Two-electron density-matrix bounds for phosphaethyne (HCP) with C–P at 2.6 Å, (10e, 9o)

The model geometry is linear, with these bond lengths in Å: C–P 1.54; C–H 1.08. From there C–P is set to 2.6 Å, the pieces moving rigidly. H is the Coulomb Hamiltonian of 10 electrons in the 9 natural orbitals of a ¹A₁ CASSCF/cc-pVDZ solution, with 6 inner orbitals (4 a₁, 1 b₁, 1 b₂) kept full. This finite model is defined by its integrals in double precision, and its lower bounds say nothing about the continuum.

Orbitals (C2v labels; main atomic weights):
1 (a₁): P 3sσ
2 (a₁): σ(C–H); H 1s 40%, C 2s 40%
3 (a₁): σ(C–P); P 3p 39%, C 2p 32%
4 (b₁), 5 (b₂): π(C–P); P 3p 57%, C 2p 43%
6 (b₁), 7 (b₂): π*(C–P); C 2p 57%, P 3p 43%
8 (a₁): σ*(C–P); P 3p 60%, C 2s 19%
9 (a₁): σ*(C–H); H 1s 53%, C 2p 32%

The determinant Φ with occupations |222220000⟩ lies at −378.7201 hartree. E is H's lowest singlet eigenvalue, in millihartree (mEh) from there, and −E will be called the correlation energy. How closely does each positivity condition bound E, and what does it forbid?

Energy bounds are rounded outwards (lower ones down, upper ones up). The gaps and percentages that follow come from the printed numbers, and are rounded down where marked ≥.

⟨H⟩ is linear in the one- and two-electron density matrices (the moments), so its minimum under conditions that every state obeys is a lower bound, here certified in interval arithmetic. The minimizing moments are called the optimum. With annihilators a, occupations n = a†a and their total N, ⟨B†B⟩ ≥ 0 for any linear combination B of monomials aa (D), a†a† (Q) or a†a (G). For aaa (T1) or a†aa (T2), the three-electron terms cancel in ⟨B†B + BB†⟩ ≥ 0. The moments are spin-invariant, and obey the sum rules ⟨X(N − 10)⟩ = ⟨XS_z⟩ = 0 for X = 1 or a†a. So the 10 electrons form 15 singlet and 30 triplet pairs, and the 8 holes 10 and 18. The 570 distinct moments fill blocks of these sizes.
operators | A₁ | A₂ | B₁ | B₂
D, Q, spin 0 | 21 | 4 | 10 | 10
D, Q, spin 1 | 12 | 4 | 10 | 10
G, spin 0 | 33 | 8 | 20 | 20
G, spin 1 | 33 | 8 | 20 | 20
T1, spin 1/2 | 80 | 40 | 60 | 60
T1, spin 3/2 | 20 | 20 | 22 | 22
T2, spin 1/2 | 245 | 120 | 182 | 182
T2, spin 3/2 | 100 | 60 | 82 | 82

H couples Φ by V = 241 mEh to a function with occupations |222111100⟩ that lies Δ = 425 above it, so those two alone reach about Δ/2 − √(V² + Δ²/4) = −109. Full CI (1,436 ¹A₁ functions) gives a state Ψ with the leading weights |222220000⟩ 0.385, |222111100⟩ 0.129, |222022000⟩ 0.115, |222200200⟩ 0.115, |222002200⟩ 0.041, |221121010⟩ 0.041 and occupations 1.996, 1.978, 1.735, 1.377, 1.377, 0.624, 0.624, 0.269, 0.021. With such a weight, Φ may lie well above the Hartree–Fock determinant, which would make relative gaps look smaller. Ψ proves E ≤ −327.56 and is numerically exact, so a lower bound's gap to that is its own slack. Among cheaper upper bounds, CISD (78 functions) gives −237, CISDT (298 functions) gives −249 and CISDTQ (751 functions) gives −314.3.

In the ladder, Pauli caps each spin orbital at one electron. An eigenvalue is the least value of a condition's mean square over B with coefficients of norm 1, and the last column has those below −10⁻⁵ of the next two conditions, at each optimum.
conditions | E ≥ | gap | gap over −E | seconds | eigenvalues
D | −8754 | 8426.44 | 2572% | 0.1 | Q −4.0, G −20
D+Pauli | −5859 | 5531.44 | 1689% | 0.1 | Q −1.0, G −7.8
DQ | −2134 | 1806.44 | 551% | 0.2 | G −2.9, T1 −0.50
DG | −411.4 | 83.84 | 26% | 0.3 | Q −0.20, T1 −0.20
DQG | −359.6 | 32.04 | 9.8% | 0.3 | T1 −0.053, T2 −0.065
DQG+T1 | −343.01 | 15.45 | 4.7% | 0.6 | T2 −0.028
DQG+T2 | −331.48 | 3.92 | 1.2% | 3.8 | T1 −0.00044
DQG+T1+T2 | −331.45 | 3.89 | 1.2% | 7.7 | –

D alone lets orbital 1 [P 3sσ] hold 4.91 electrons, and Pauli closes 34% of the D gap.

The D+Pauli optimum violates Q, for example on orbital 2 [σ(C–H)]. For B = a†₂↑a†₂↓, B†B = (1−n₂↑)(1−n₂↓) = 1 − n₂↑ − n₂↓ + n₂↑n₂↓ has the mean 0.007 in Ψ, but −0.876 in that optimum. In all, Q closes 67% of the D+Pauli gap. Imposing this inequality alone gives E ≥ −5464, or 11% of the gain from Q.

The DQ optimum violates G, for example on orbitals 4 [π(C–P)] and 6 [π*(C–P)]. Take B₁ = a†₄↑a₆↓ and B₂ = a†₆↑a₄↓.
rounded mean of | Ψ | DQ
B₁†B₁ = (1−n₄↑)n₆↓ = n₆↓ − n₄↑n₆↓ | 0.271 | −0.228
B₂†B₂ = n₄↓(1−n₆↑) = n₄↓ − n₄↓n₆↑ | 0.647 | −0.229
B₁†B₂ = a†₆↓a₄↑a†₆↑a₄↓ = −a†₆↑a†₆↓a₄↓a₄↑ | 0.338 | 1.086
The last column's −0.229 for B₂ is already impossible, and the cross term makes it worse. For B = B₁ − B₂, ⟨B†B⟩ = −0.228 − 0.229 − 2×1.086 = −2.629, against 0.242 in Ψ. In all, G closes 98% of the DQ gap. Imposing this 2×2 block alone gives E ≥ −2121, or 0.7% of the gain from G. All of G on these 2 orbitals gives E ≥ −2110, or 1.4% of that gain.

The DG optimum violates Q, for example on orbitals 4, 5 [π(C–P)] and 6 [π*(C–P)]. Take B₁ = a†₆↑a†₆↓, B₂ = a†₄↑a†₄↓ and B₃ = a†₅↑a†₅↓.
rounded mean of | Ψ | DG
B₁†B₁ = (1−n₆↑)(1−n₆↓) = 1 − n₆↑ − n₆↓ + n₆↑n₆↓ | 0.581 | 0.606
B₂†B₂ = (1−n₄↑)(1−n₄↓) = 1 − n₄↑ − n₄↓ + n₄↑n₄↓ | 0.205 | 0.118
B₃†B₃ = (1−n₅↑)(1−n₅↓) = 1 − n₅↑ − n₅↓ + n₅↑n₅↓ | 0.205 | 0.118
B₁†B₂ = a₆↓a₆↑a†₄↑a†₄↓ = a†₄↑a†₄↓a₆↓a₆↑ | −0.338 | −0.289
B₁†B₃ = a₆↓a₆↑a†₅↑a†₅↓ = a†₅↑a†₅↓a₆↓a₆↑ | −0.007 | 0.040
B₂†B₃ = a₄↓a₄↑a†₅↑a†₅↓ = a†₅↑a†₅↓a₄↓a₄↑ | 0.006 | −0.138
For B = B₁ + 2B₂ + B₃, the last column gives ⟨B†B⟩ = 0.606 + 4×0.118 + 0.118 − 4×0.289 + 2×0.040 − 4×0.138 = −0.432, against 0.264 in Ψ. In all, Q closes 62% of the DG gap. Imposing this 3×3 block alone gives E ≥ −410.8, or 1.2% of the gain from Q. All of Q on these 3 orbitals gives E ≥ −410.6, or 1.5% of that gain.

The DQG optimum violates T1, for example on orbitals 3 [σ(C–P)], 4, 5 [π(C–P)], 6, 7 [π*(C–P)] and 8 [σ*(C–P)]. Take B₁ = a₈↓a₇↑a₆↑, B₂ = a₇↓a₄↑a₃↑ and B₃ = a₈↓a₅↑a₄↑, with {B₁†, B₂} = 0 (braces are anticommutators).
rounded mean of | Ψ | DQG
{B₁†, B₁} = n₆↑n₇↑n₈↓ + (1−n₆↑)(1−n₇↑)(1−n₈↓) = 1 − n₆↑ − n₇↑ − n₈↓ + n₆↑n₇↑ + n₆↑n₈↓ + n₇↑n₈↓ | 0.472 | 0.476
{B₂†, B₂} = n₃↑n₄↑n₇↓ + (1−n₃↑)(1−n₄↑)(1−n₇↓) | 0.205 | 0.224
{B₃†, B₃} = n₄↑n₅↑n₈↓ + (1−n₄↑)(1−n₅↑)(1−n₈↓) | 0.108 | 0.025
{B₁†, B₃} = [n₈↓ + (1−n₈↓)]a†₆↑a†₇↑a₅↑a₄↑ = a†₆↑a†₇↑a₅↑a₄↑ | −0.076 | −0.089
{B₂†, B₃} = −[n₄↑ + (1−n₄↑)]a†₃↑a†₇↓a₈↓a₅↑ = −a†₃↑a†₇↓a₈↓a₅↑ | 0.103 | 0.081
For B = B₁ − B₂ + 4B₃, the last column gives ⟨B†B + BB†⟩ = 0.476 + 0.224 + 16×0.025 − 8×0.089 − 8×0.081 = −0.260, against 0.973 in Ψ. In all, T1 closes 52% of the DQG gap. Imposing this 3×3 block alone gains next to nothing. All of T1 on these 6 orbitals gives E ≥ −354.8, or 29% of the gain from T1.

The DQG optimum violates T2, for example on orbitals 3 [σ(C–P)], 4, 5 [π(C–P)], 6, 7 [π*(C–P)] and 8 [σ*(C–P)]. Take B₁ = a†₄↓a₈↑a₅↑, B₂ = a†₆↓a₈↑a₇↑ and B₃ = a†₄↓a₇↑a₃↑.
rounded mean of | Ψ | DQG
{B₁†, B₁} = (1−n₄↓)n₅↑n₈↑ + n₄↓(1−n₅↑)(1−n₈↑) = n₄↓ − n₄↓n₅↑ − n₄↓n₈↑ + n₅↑n₈↑ | 0.164 | 0.204
{B₂†, B₂} = (1−n₆↓)n₇↑n₈↑ + n₆↓(1−n₇↑)(1−n₈↑) | 0.139 | 0.153
{B₃†, B₃} = n₃↑(1−n₄↓)n₇↑ + (1−n₃↑)n₄↓(1−n₇↑) | 0.094 | 0.038
{B₁†, B₂} = [n₈↑ + (1−n₈↑)]a†₅↑a†₆↓a₇↑a₄↓ = a†₅↑a†₆↓a₇↑a₄↓ | −0.065 | −0.090
{B₁†, B₃} = [(1−n₄↓) + n₄↓]a†₅↑a†₈↑a₇↑a₃↑ = a†₅↑a†₈↑a₇↑a₃↑ | −0.078 | −0.093
{B₂†, B₃} = −[n₇↑ + (1−n₇↑)]a†₄↓a†₈↑a₆↓a₃↑ = −a†₄↓a†₈↑a₆↓a₃↑ | 0.025 | −0.013
For B = B₁ + B₂ + 2B₃, the last column gives ⟨B†B + BB†⟩ = 0.204 + 0.153 + 4×0.038 − 2×0.090 − 4×0.093 − 4×0.013 = −0.095, against 0.337 in Ψ. In all, T2 closes 88% of the DQG gap. Imposing this 3×3 block alone gives E ≥ −359.4, or 0.7% of the gain from T2. All of T2 on these 6 orbitals gives E ≥ −352.6, or 25% of that gain.

The DQG+T1 optimum violates T2, for example on orbitals 3 [σ(C–P)], 4, 5 [π(C–P)] and 6, 7 [π*(C–P)]. Take B₁ = a†₇↓a₆↑a₅↑, B₂ = a†₅↓a₅↑a₄↑ and B₃ = a†₃↓a₄↑a₃↑, with {B₁†, B₃} = 0.
rounded mean of | Ψ | DQG+T1
{B₁†, B₁} = n₅↑n₆↑(1−n₇↓) + (1−n₅↑)(1−n₆↑)n₇↓ = n₇↓ + n₅↑n₆↑ − n₅↑n₇↓ − n₆↑n₇↓ | 0.3092 | 0.3250
{B₂†, B₂} = n₄↑n₅↑(1−n₅↓) + (1−n₄↑)(1−n₅↑)n₅↓ | 0.0494 | 0.0445
{B₃†, B₃} = n₃↑(1−n₃↓)n₄↑ + (1−n₃↑)n₃↓(1−n₄↑) | 0.0368 | 0.0252
{B₁†, B₂} = −[n₅↑ + (1−n₅↑)]a†₅↓a†₆↑a₇↓a₄↑ = −a†₅↓a†₆↑a₇↓a₄↑ | 0.0651 | 0.0445
{B₂†, B₃} = −[n₄↑ + (1−n₄↑)]a†₃↓a†₅↑a₅↓a₃↑ = −a†₃↓a†₅↑a₅↓a₃↑ | 0.0308 | 0.0335
For B = B₁ − 5B₂ + 6B₃, the last column gives ⟨B†B + BB†⟩ = 0.3250 + 25×0.0445 + 36×0.0252 − 10×0.0445 − 60×0.0335 = −0.1103, against 0.3700 in Ψ. In all, T2 closes 75% of the DQG+T1 gap. Imposing this 3×3 block alone gives E ≥ −342.97, or 0.3% of the gain from T2. All of T2 on these 5 orbitals gives E ≥ −342.30, or 6.1% of that gain.

The optima's moments, here and above, are uncertified. In this selection, n with no arrow counts both spins, and S is an orbital's spin.
rounded mean of | Ψ | DQG+T1+T2 | DQG+T1 | DQG | DQ
n₁ | 1.996 | 1.994 | 1.988 | 1.987 | 1.043
n₂ | 1.978 | 1.976 | 1.971 | 1.963 | 1.683
n₃ | 1.735 | 1.743 | 1.754 | 1.765 | 1.189
n₄, n₅ | 1.377 | 1.411 | 1.444 | 1.431 | 1.016
n₆, n₇ | 0.624 | 0.589 | 0.561 | 0.568 | 1.020
n₈ | 0.269 | 0.265 | 0.254 | 0.254 | 1.033
n₉ | 0.021 | 0.022 | 0.024 | 0.032 | 0.980
a†₆↑a†₆↓a₄↓a₄↑ | −0.338 | −0.332 | −0.312 | −0.301 | −1.086
a†₈↑a†₈↓a₃↓a₃↑ | −0.213 | −0.207 | −0.204 | −0.205 | −0.046
a†₉↑a†₉↓a₂↓a₂↑ | −0.071 | −0.072 | −0.075 | −0.092 | 0.001
S₄·S₅ | −0.086 | −0.085 | −0.097 | −0.107 | 0.000
S₄·S₇ | −0.056 | −0.044 | −0.045 | −0.095 | 0.000

So −331.45 ≤ E ≤ −327.56. CISD provably holds at least 237/359.6 ≥ 65.9% of the correlation energy by DQG, and 237/331.45 ≥ 71.5% by DQG+T1+T2.